Quantum bond vibrations in a C₁₅H₁₁⁻ skeleton with one four-membered ring, one five-membered ring and one six-membered ring

In a Su–Schrieffer–Heeger model without Coulomb terms, 16 π electrons in all, each of spin ½, move on 15 carbon atoms, bonded along 1–2–3–4–5–6–7–8–9–10–11–12–13–5, 8–12, 10–15–14–11. The one-electron matrix h has −t on each of the 17 bonds, and each t is the coordinate of its own untruncated oscillator, with the potential (t − 1)²/κ and the quantum ω. In units of an unstrained bond's hopping, κ = 1 and ω = 0.05. Enclose the ground energy E, counted from the free oscillators' zero-point energy.

Bounds are rounded outwards (lower ones down, upper ones up), and both terms of a bond's energy are rounded so as to lower it. The tables' gaps come from the printed numbers.

At t = 1, det(x + h) = x(x¹⁴ − 17x¹² + 110x¹⁰ − 2x⁹ − 344x⁸ + 14x⁷ + 546x⁶ − 30x⁵ − 422x⁴ + 22x³ + 137x² − 4x − 13). The occupied Hückel levels are −2.522, −2.032, −1.648, −1.331, −1.117, −0.742, −0.410, 0, which before rounding give −19.602. A Lewis structure that doubles 2–3, 4–5, 6–7, 8–9, 10–11, 12–13, 14–15, at t = 2, gives E ≤ −7·3 = −21.

At any geometry the electrons' energy is at least −tr|X| + μ, with X = h − μ, and tr|X| ≤ tr(A + XA⁻¹X)/2 for every matrix A > 0. That is quadratic in the t's, so H lies above a set of softened harmonic oscillators. For μ = 0 and a diagonal A, each atom adds −A/2. A bond gains −ct², with c the mean of 1/A on its two atoms, and its ground energy is −c/(1 − κc) + (ω/2)(√(1 − κc) − 1).
A = 2.5, as in McClelland's bound, gives E ≥ −15·1.25 − 17(0.6667 + 0.0057) = −30.1808. Better, take A = 1.9 on the one atom with one bond, 2.4 on the nine atoms with two bonds and 2.8 on the five atoms with three bonds:
one bond of type 1–2: c = 215/456, 1 − κc = 241/456, energy −0.8922 − 0.0069
four bonds of type 2–2: c = 5/12, 1 − κc = 7/12, energy −0.7143 − 0.006
nine bonds of type 2–3: c = 65/168, 1 − κc = 103/168, energy −0.6311 − 0.0055
three bonds of type 3–3: c = 5/14, 1 − κc = 9/14, energy −0.5556 − 0.005
So E ≥ −(1·1.9 + 9·2.4 + 5·2.8)/2 − 1·0.8991 − 4·0.7203 − 9·0.6366 − 3·0.5606 = −29.9415.

From above, relaxing the bonds to t = 1 + κp, with p the bond order, moves the levels to −3.86, −3.16, −2.66, −2.14, −1.80, −1.40, −0.83, −0.33, at an elastic cost of 6.461. From the unrounded levels, that determinant gives E ≤ −25.905, and mixing in states with one phonon and one electron–hole pair gives E ≤ −25.940 (40 ms). The unrounded levels' HOMO–LUMO gap goes from 0.379 to 1.316. The tables give upper minus lower bound relative to the upper bound's gain over Hückel, here 6.338. The choice A = |X|, with μ at the Fermi level, makes the inequality exact at one geometry. At the relaxed one its diagonal is 1.81, 2.28, 2.14, 2.13, 2.48, 2.14, 2.17, 2.42, 2.10, 2.32, 2.15, 2.48, 2.05, 2.05, 1.99. The first two rows are worked above, and the last bound is a separate certificate with a full matrix A.
A | E ≥ | gap
a number | −30.1808 | 67%
by number of bonds | −29.9415 | 63%
|X| with every t ≈ 1.57 | no bound: the oscillators are unstable | undefined
|X| at the relaxed geometry | no bound: the oscillators are unstable | undefined
optimized (0.4 s) | −26.081 | 2.2%

The optimized A leaves frequencies of 0.07 to 0.81 times ω. Against the determinant it loses 0.176, 3.9% of that in the potential's minimum and 96.1% in zero-point energy, while the phonon admixture gains 0.035. Uncertified:
bonds | Hückel p | relaxed t | mean t in the lower bound
1–2 | 0.87 | 1.93 | 1.92
2–3 | 0.48 | 1.35 | 1.36
3–4 | 0.80 | 1.88 | 1.86
4–5 | 0.45 | 1.35 | 1.36
5–6 | 0.55 | 1.51 | 1.51
5–13 | 0.63 | 1.72 | 1.69
6–7 | 0.71 | 1.76 | 1.75
7–8, 12–13 | 0.58 | 1.53 | 1.54
8–9 | 0.50 | 1.54 | 1.53
8–12 | 0.49 | 1.49 | 1.49
9–10 | 0.73 | 1.72 | 1.71
10–11 | 0.50 | 1.58 | 1.53
10–15 | 0.25 | 1.12 | 1.17
11–12 | 0.54 | 1.58 | 1.56
11–14 | 0.33 | 1.19 | 1.24
14–15 | 0.82 | 1.94 | 1.88

one change | range of relaxed t | E ≥, relaxed A | E ≥, optimized A | E ≤ | gap
ω = 0.03 | as above | unstable | −26.014 | −25.926 | 1.4%
ω = 0.3 | as above | unstable | −26.878 | −26.093 | 12%
ω = 0.5 | as above | unstable | −27.467 | −26.195 | 19%
ω = 1 | as above | unstable | −28.818 | −26.401 | 36%
κ = 0.1 | 1.02 to 1.09 | −20.243 | −20.243 | −20.220 | 3.7%
κ = 0.2 | 1.04 to 1.18 | −20.885 | −20.884 | −20.843 | 3.3%
κ = 0.3 | 1.06 to 1.27 | −21.527 | −21.526 | −21.469 | 3.1%
κ = 1.2 | 1.13 to 2.14 | unstable | −27.406 | −27.241 | 2.2%
κ = 1.5 | 1.15 to 2.44 | unstable | −29.412 | −29.206 | 2.1%